A copper complex with 23 nuclei, in a field

An electron spin 1/2 has H = 400 Sᶻ + Σ A S·I (model values, MHz) with 1 × ⁶³Cu (I = 3/2, A = 30), 4 × ¹⁴N (I = 1, A = 6), 1 × ³¹P (I = 1/2, A = 4), 1 × ³¹P (I = 1/2, A = −8), 8 × ¹⁴N (I = 1, A = −12) and 8 × ¹⁴N (I = 1, A = −24). Bound the lowest energy E at M = Sᶻ + Σ Iᶻ = −9, 0 and 16.

Bounds are rounded outwards (lower ones down, upper ones up), and the pieces' minima and the coefficients in Hψ/ψ are rounded down. Gains and percentages come from the printed bounds.

A star of bonds has no sign problem, so by Perron–Frobenius each group's total spin K is maximal in the lowest state, K = (3/2, 4, 1/2, 1/2, 8, 8). Give each a piece A S·K + βSᶻ − μm, with m = Sᶻ + Kᶻ. These sum to H − μM if Σβ = 400 + 5μ, and then E ≥ μM + the sum of their minima. Their lower Breit–Rabi levels are −A/4 − μm − ½√(A²(K+½)² + 2Aβm + β²), or AK/2 ± β/2 − μm in the stretched states m = ±(K+½). With μ = 0, β = (291, 84, 25, 0, 0, 0) gives E ≥ −170.090 − 54.682 − 13.659 − 2.000 − 48.000 − 96.000 = −384.431 at every M.

Barta's bound is E ≥ min Hψ/ψ for any ψ > 0, with the off-diagonal elements made negative. View a group as 2K qubits with n up, and take ψ = Π zⁿ. To the diagonal energy, flip-flops add −Σ|A|z(2K − n)/2 with the electron up, and −Σ|A|n/(2z) with it down.

M = −9. The basis state Sᶻ = −1/2, Kᶻ = (3/2, 4, 1/2, 1/2, −7, −8) gives E ≤ −(400 + 30×3/2 + 6×4 + 4×1/2 − 8×1/2 + 12×7 + 24×8)/2 = −371.5. With μ = 3.2 the minima are:
  A = 30, β = 161, at m = 1: −7.5 − 3.2 − ½√(60² + 9660 + 161²) ≥ −109.671
  A = 6, β = 42, at m = 7/2: −1.5 − 11.2 − ½√(27² + 1764 + 42²) ≥ −45.323
  A = 4, β = 15, at m = 0: −1 − ½√(4² + 15²) ≥ −8.763
  A = −8, β = 19, at m = 0: 2 − ½√(8² + 19²) ≥ −8.308
  A = −12, β = 106, at m = −15/2: 3 + 24 − ½√(102² + 19080 + 106²) ≥ −73.896
  A = −24, β = 73, at m = −15/2: 6 + 24 − ½√(204² + 26280 + 73²) ≥ −105.301
So E ≥ −109.671 − 45.323 − 8.763 − 8.308 − 73.896 − 105.301 − 28.8 = −380.062. With z = (4.9, 4.9, 4.9, 2.1, 1.5, 1.2), Hψ/ψ is at least:
  electron up, Σn = 13: −420.2 + 88.5n₁ + 17.7n₂ + 11.8n₃ + 4.4n₄ + 3n₅ + 2.4n₆, least at (0, 0, 0, 0, 0, 13): −389
  electron down, Σn = 14: −310.5 − 18.062n₁ − 3.613n₂ − 2.409n₃ + 2.095n₄ + 2n₅ + 2n₆, least at (3, 8, 1, 0, 2, 0): −391.999
So E ≥ −391.999 by Barta. Diagonalizing 2304 states certifies [−374.337, −374.336], with ⟨Kᶻ⟩ ≈ (1.48, 3.99, 0.50, 0.37, −7.02, −7.83).

M = 0. The basis state Sᶻ = −1/2, Kᶻ = (3/2, 4, 1/2, 1/2, 2, −8) gives E ≤ −(400 + 30×3/2 + 6×4 + 4×1/2 − 8×1/2 − 12×2 + 24×8)/2 = −317.5. With μ = 5 the minima are:
  A = 30, β = 75, at m = 1: −7.5 − 5 − ½√(60² + 4500 + 75²) ≥ −71.077
  A = 6, β = 13, at m = 7/2: −1.5 − 17.5 − ½√(27² + 546 + 13²) ≥ −38.000
  A = 4, β = 8, at m = 0: −1 − ½√(4² + 8²) ≥ −5.473
  A = −8, β = 16, at m = 0: 2 − ½√(8² + 16²) ≥ −6.945
  A = −12, β = 184, at m = −3/2: 3 + 7.5 − ½√(102² + 6624 + 184²) ≥ −102.288
  A = −24, β = 129, at m = −13/2: 6 + 32.5 − ½√(204² + 40248 + 129²) ≥ −118.428
So E ≥ −71.077 − 38.000 − 5.473 − 6.945 − 102.288 − 118.428 = −342.211. With z = (3.3, 3.3, 5.4, 4.2, 3.1, 1.5), Hψ/ψ is at least:
  electron up, Σn = 22: −530.4 + 64.5n₁ + 12.9n₂ + 12.8n₃ + 12.8n₄ + 12.6n₅ + 6n₆, least at (0, 0, 0, 0, 6, 16): −358.8
  electron down, Σn = 23: −310.5 − 19.546n₁ − 3.91n₂ − 2.371n₃ + 3.047n₄ + 4.064n₅ + 4n₆, least at (3, 8, 1, 1, 0, 10): −359.742
So E ≥ −359.742 by Barta. Diagonalizing 4192 states certifies [−329.080, −329.079], with ⟨Kᶻ⟩ ≈ (1.44, 3.96, 0.50, 0.41, 0.52, −6.36).

M = 16. The basis state Sᶻ = −1/2, Kᶻ = (3/2, 4, 1/2, 1/2, 8, 2) gives E ≤ −(400 + 30×3/2 + 6×4 + 4×1/2 − 8×1/2 − 12×8 − 24×2)/2 = −161.5. With μ = 11 the minima are:
  A = 30, β = 26, at m = 1: −7.5 − 11 − ½√(60² + 1560 + 26²) ≥ −56.697
  A = 6, β = −3, at m = 7/2: −1.5 − 38.5 − ½√(27² − 126 + 3²) ≥ −52.370
  A = 4, β = 9, at m = 0: −1 − ½√(4² + 9²) ≥ −5.925
  A = −8, β = 14, at m = 0: 2 − ½√(8² + 14²) ≥ −6.063
  A = −12, β = 141, at m = 15/2: 3 − 82.5 − ½√(102² − 25380 + 141²) ≥ −114.518
  A = −24, β = 268, at m = 5/2: 6 − 27.5 − ½√(204² − 32160 + 268²) ≥ −164.049
So E ≥ −56.697 − 52.370 − 5.925 − 6.063 − 114.518 − 164.049 + 176 = −223.622. With z = (2.2, 13, 20, 11, 8, 4.5), Hψ/ψ is at least:
  electron up, Σn = 38: −1816.5 + 48n₁ + 42n₂ + 42n₃ + 40n₄ + 42n₅ + 42n₆, least at (0, 8, 1, 1, 16, 12): −222.5
  electron down, Σn = 39: −310.5 − 21.819n₁ − 3.231n₂ − 2.1n₃ + 3.636n₄ + 5.25n₅ + 9.333n₆, least at (3, 8, 1, 1, 16, 10): −222.939
So E ≥ −222.939 by Barta. Diagonalizing 512 states certifies [−201.624, −201.623], with ⟨Kᶻ⟩ ≈ (1.38, 3.96, 0.50, 0.48, 7.17, 2.89).

Each bound's distance from the upper end of E's enclosure, relative to that end's gain below the basis state. The last two bounds optimize a log ψ that is quadratic in the n's:
M | gain | pieces | Barta | quadratic, lower | quadratic, upper
−9 | 2.836 | 202% | 623% | −376.21 (66%) | −374.312 (0.85%)
0 | 11.579 | 113% | 265% | −332.26 (27%) | −329.031 (0.41%)
16 | 40.123 | 55% | 53% | −204.36 (6.8%) | −201.608 (0.037%)